Bounds on the spin states of a square of two-orbital ions with 11 electrons

The cluster has eight orbitals and 11 electrons, with model parameters in eV:
- ions A, B, C and D: orbitals a and b at ε = 0; U = 3, J = 0.7
Each atom has Σ εᵢnᵢ + U Σ nᵢ↑nᵢ↓, plus Kanamori's (U − 5J/2)nᵢnⱼ − 2J Sᵢ·Sⱼ + J(c†ᵢ↑c†ᵢ↓cⱼ↓cⱼ↑ + h.c.) for each pair of its orbitals. The hopping −t Σσ (c†ᵢσ cⱼσ + h.c.) has t = 1.4 for A(a)–B(a), B(a)–C(a), C(a)–D(a) and A(a)–D(a); t = 0.7 for A(b)–B(b), B(b)–C(b), C(b)–D(b) and A(b)–D(b).

E(S) is this finite model's lowest energy with total spin S, measured from 17.4 eV, the rounded minimum without hopping. Which spin is lowest, and how much of the Hilbert space does a proof need?

Bounds are rounded outwards (lower ones down, upper ones up). Unless stated otherwise, differences and percentages come from the printed numbers.

Write n(s) for an atom with n electrons and spin s. The atomic multiplets used below are
- A, B, C and D: 1(1/2) at 0; 2(1) at 0.9; 2(0) at 2.3 and 3.7; 3(1/2) at 5.5; 4(0) at 11

Sort the states of spin S into classes by the multiplet on each atom, merging classes that differ by a symmetry of the bond pattern. If a state's parts have lengths xₖ, then ⟨H⟩ ≥ Σ fₖxₖ² − 2Σ τₖₗxₖxₗ, where fₖ is class k's atomic energy and τₖₗ, for l < k, is the norm of the hopping between two classes. So this comparison matrix's lowest eigenvalue bounds E(S) from below. H also conserves the parity of the electron count in each of {A(a), B(a), C(a), D(a)} and {A(b), B(b), C(b), D(b)}, so each parity sector can have its own matrix, and E(S) is at least the least of their bounds. Numerically a lowest state lies in (even, odd) for S = 1/2, 3/2 and 5/2. There the matrix has 28 classes for S = 1/2, 15 classes for S = 3/2 and three classes for S = 5/2, of which the table lists the main ones. Hopping within a class lowers f by the amount shown.

class | A B C D | f | τ to earlier rows, S = 1/2 | τ to earlier rows, S = 3/2 | τ to earlier rows, S = 5/2 | x² at the bound, S = 1/2 | true weight
1 | 3(1/2) 3(1/2) 3(1/2) 2(1) | 0 | 1.83 within | 2.10 within | 2.36 within | 0.238 | 0.369
2 | 4(0) 2(1) 3(1/2) 2(1) | 0.9 | 2.32 to 1 | 2.37 to 1 | 2.42 to 1 | 0.028 | 0.088
3 | 4(0) 3(1/2) 2(1) 2(1) | 0.9 | 2.10 to 1, 1.71 to 2, 0.700 within | 2.10 to 1, 1.85 to 2, 0.700 within | 2.10 to 1, 1.98 to 2, 0.700 within | 0.064 | 0.135
4 | 3(1/2) 3(1/2) 3(1/2) 2(0) | 1.4 | 2.60 to 1, 1.82 within | 2.21 to 1, 2.10 within | no such state | 0.141 | 0.121
5 | 4(0) 2(1) 3(1/2) 2(0) | 2.3 | 1.92 to 1, 1.36 to 3, 1.85 to 4 | 1.92 to 1, 1.36 to 3, 2.10 to 4 | no such state | 0.054 | 0.039
6 | 4(0) 3(1/2) 2(0) 2(1) | 2.3 | 1.57 to 2, 1.85 to 4, 1.05 to 5 | 1.75 to 2, 2.10 to 4, 1.05 to 5 | no such state | 0.029 | 0.020
7 | 4(0) 3(1/2) 2(1) 2(0) | 2.3 | 1.92 to 1, 0.700 to 5, 1.40 to 6 | 1.92 to 1, 1.40 to 5, 1.40 to 6 | no such state | 0.035 | 0.019
8 | 3(1/2) 3(1/2) 3(1/2) 2(0) | 2.8 | 1.97 to 1, 1.39 to 4, 1.18 within | 1.76 to 1, 1.57 to 4, 1.18 within | no such state | 0.062 | 0.035
9 | 4(0) 2(1) 3(1/2) 2(0) | 3.7 | 1.85 to 1, 0.606 to 3, 0.783 to 6, 1.85 to 8 | 1.85 to 1, 0.606 to 3, 0.783 to 6, 2.10 to 8 | no such state | 0.025 | 0.009
10 | 4(0) 3(1/2) 2(0) 2(0) | 3.7 | 1.92 to 4, 1.36 to 5, 1.40 within | no such state | no such state | 0.028 | 0.019
11 | 4(0) 3(1/2) 2(1) 2(0) | 3.7 | 1.85 to 1, 0.350 to 9 | 1.85 to 1, 0.700 to 9 | no such state | 0.020 | 0.004
12 | 4(0) 3(1/2) 1(1/2) 3(1/2) | 4.6 | 2.47 to 3, 1.36 to 6, 1.36 to 7, 1.82 to 10, 1.31 to 11 | 2.10 to 3, 1.57 to 6, 1.57 to 7, 1.48 to 11 | no such state | 0.033 | 0.024
13 | 4(0) 3(1/2) 3(1/2) 1(1/2) | 4.6 | 2.42 to 1, 1.92 to 3, 1.57 to 4, 1.11 to 6, 1.11 to 7, 1.40 to 8, 1.48 to 10, 1.11 to 11, 1.98 to 12 | 1.98 to 1, 1.57 to 3, 1.57 to 4, 1.11 to 6, 1.11 to 7, 1.40 to 8, 1.11 to 11, 1.98 to 12 | no such state | 0.113 | 0.074
14 | 4(0) 2(0) 3(1/2) 2(0) | 5.1 | 1.85 to 4, 1.21 to 7, 1.92 to 8, 0.783 to 10, 1.36 to 11 | no such state | no such state | 0.019 | 0.003
the rest | … | … | … | … | … | 0.111 | 0.041

With their entries unrounded, the whole matrices' lowest eigenvalues are at least −11.190, −9.555 and −5.129. Next, keep all states below a cut in f. Alone they give an upper bound. Keeping their coupling to the rest, whose own block is replaced by floors from its comparison matrix, gives a lower bound. For S = 1/2 the cuts keep 144, 432, 888 and 984 of 1008 states. The last row is a verified diagonalization, and the others took 4.0 s in all.

method | E(1/2) | E(3/2) | E(5/2)
classes by charge alone | ≥ −9.112 | ≥ −8.392 | ≥ −5.911
classes by multiplet | ≥ −11.719 | ≥ −10.289 | ≥ −5.911
classes by multiplet and parity | ≥ −11.257 | ≥ −9.748 | ≥ −5.271
cut at 1 eV | [−10.430, −4.020] | [−7.563, −4.212] | [−3.798, −3.797]
cut at 3 eV | [−7.845, −4.950] | [−6.055, −4.989] | [−3.798, −3.797]
cut at 6 eV | [−6.207, −6.047] | [−5.673, −5.672] | [−3.798, −3.797]
cut at 10 eV | [−6.197, −6.161] | [−5.673, −5.672] | [−3.798, −3.797]
all states | [−6.1957, −6.1956] | [−5.6729, −5.6728] | [−3.7977, −3.7976]

For S = 1/2 the multiplet bound in the sector shown misses the last row's upper end by 4.9944 eV, or 81% of |E(1/2)|, which measures the gain from hopping. Making the true state's couplings between classes all negative accounts for 1% of the unrounded slack; that part is interference around loops of classes. Finer classes needn't help: for S = 1/2 and 3/2, splitting the charge classes by multiplet lowers the bound. The ground state is a doublet, and the quartet is 522.7 to 522.9 meV higher. Given its upper bound, the rows down to the cut at 3 eV already exclude the other spins shown.

With every hopping scaled, the bound by multiplet and parity and a numerical eigenvector give these brackets.

factor | E(1/2) | E(3/2) | E(5/2) | width/|E(1/2)|
0.25 | [−1.731, −1.001] | [−1.660, −0.995] | [−1.134, −0.766] | 73%
0.5 | [−4.642, −2.556] | [−4.195, −2.439] | [−2.491, −1.742] | 82%
1.5 | [−18.132, −10.119] | [−15.455, −9.056] | [−8.068, −5.881] | 79%
2 | [−25.083, −14.159] | [−21.207, −12.491] | [−10.869, −7.974] | 77%